Quantum Max Cut on a graph with 8 vertices and 11 edges

On 8 qubits, hᵢⱼ = (1 − SWAPᵢⱼ)/2 projects on a singlet. Bound the top eigenvalue λ of Σ hᵢⱼ over the 11 edges 1–2, 1–8, 2–3, 3–4, 3–5, 4–5, 4–7, 5–6, 6–7, 6–8, 7–8.

Bounds are rounded outwards (lower ones down, upper ones up). Percentages come from the printed bounds, and the share of λ that the matching achieves is rounded down.

Any state's score bounds λ from below. A maximum cut, {1,3,6,7} | {2,4,5,8}, misses 4–5, 6–7, and scores 9/2 as a product state. Singlets on the matching 1–8, 2–3, 4–7, 5–6 leave 1/4 on the other edges, and score 4 + 7/4 = 5.75.

From above, a star of d edges has Σh ≤ (d+1)/2, so the positive parts of 2⟨h⟩ − 1 form a fractional matching. Its dual, yᵢ + yⱼ ≥ 1 with y = 1/2 on every vertex, gives λ ≤ (11 + 4)/2 = 7.5.

Squares of Hermitian operators are nonnegative, and expand by h² = h and {hᵢⱼ, hᵢₖ} = (hᵢⱼ + hᵢₖ − hⱼₖ)/2. Images are under the 4 symmetries generated by (4 5)(6 7) and (1 2)(3 8)(4 6)(5 7).
  (3 − 2(h₁₂ + h₁₈))² = 9 − 6(h₁₂ + h₁₈) − 2h₂₈, weight 24, 2 images
  (9 − 4(h₃₄ + h₄₅) − 6h₄₇)² = 81 − 36(h₃₄ + h₄₅) − 48h₄₇ − 8h₃₅ − 12(h₃₇ + h₅₇), weight 3, 4 images
  (9 − 6h₁₈ − 4(h₆₈ + h₇₈))² = 81 − 48h₁₈ − 36(h₆₈ + h₇₈) − 12(h₁₆ + h₁₇) − 8h₆₇, weight 3, 2 images
  (3 − 2(h₃₄ + h₃₅ + h₄₅))² = 9 − 6(h₃₄ + h₃₅ + h₄₅), weight 8, 2 images
The weighted sum is ≥ 0, with constant 2×24×9 + 4×3×81 + 2×3×81 + 2×8×9 = 2034. Dropping non-edges, each coefficient of −h should reach 288:
  1–2: 2×24×6 = 288
  1–8, 2–3: 24×6 + 3×48 = 288
  3–4, 3–5, 6–8, 7–8: 2×3×36 + 3×8 + 8×6 = 288
  4–5, 6–7: 2×3×36 + 3×8 + 8×6 = 288
  4–7, 5–6: 2×3×48 = 288
So λ ≤ 2034/288 = 7.0625.

Diagonalization certifies 6.60043 ≤ λ ≤ 6.60044. Measured from the lower end, the stars are 14% off and these squares 7.0%. At level k of a hierarchy, a semidefinite program finds the best sum of squares of degree-k polynomials in Paulis or swaps:
  Pauli level 1 (11 moments): λ ≤ 8.7501, 33% off
  swap level 1 (77 moments): λ ≤ 6.6873, 1.3% off
  Pauli level 2 (77 moments): λ ≤ 6.6057, 0.080% off
  swap level 1 plus products of two edges (177 moments, 0.1 s): λ ≤ 6.60044, <0.001% off

Uncertified ⟨h⟩ at swap level 1 (in brackets, the top eigenstate), for one edge of each symmetry class: 0.64 (0.63) on 1–2, 0.79 (0.81) on 1–8, 0.47 (0.42) on 3–4, 0.46 (0.49) on 4–5, 0.84 (0.83) on 4–7. The relaxation puts 4.027 on the 10 pairs within {3…7}, where a total spin ≥ 1/2 allows (5 − 1)(5 + 3)/8 = 4. That constraint with its symmetry images gives 6.6765, closing 12% of the gap.

Total spin 4 scores 0. For each lower total spin S, the top eigenvalue, and its bound from swap level 1 with ⟨hS²⟩ = S(S+1)⟨h⟩ imposed:
  S = 3, irrep [7,1], dimension 8 − 1 = 7: 2.5; bound 2.576
  S = 2, irrep [6,2], dimension 28 − 8 = 20: 4.459; bound 4.710
  S = 1, irrep [5,3], dimension 56 − 28 = 28: 5.904; bound 6.087
  S = 0, irrep [4,4], dimension 70 − 56 = 14: 6.600; bound 6.656
Only S = 0 has a bound reaching λ.

By the printed squares alone, the matching achieves 5.75/7.0625 ≥ 81.4% of λ.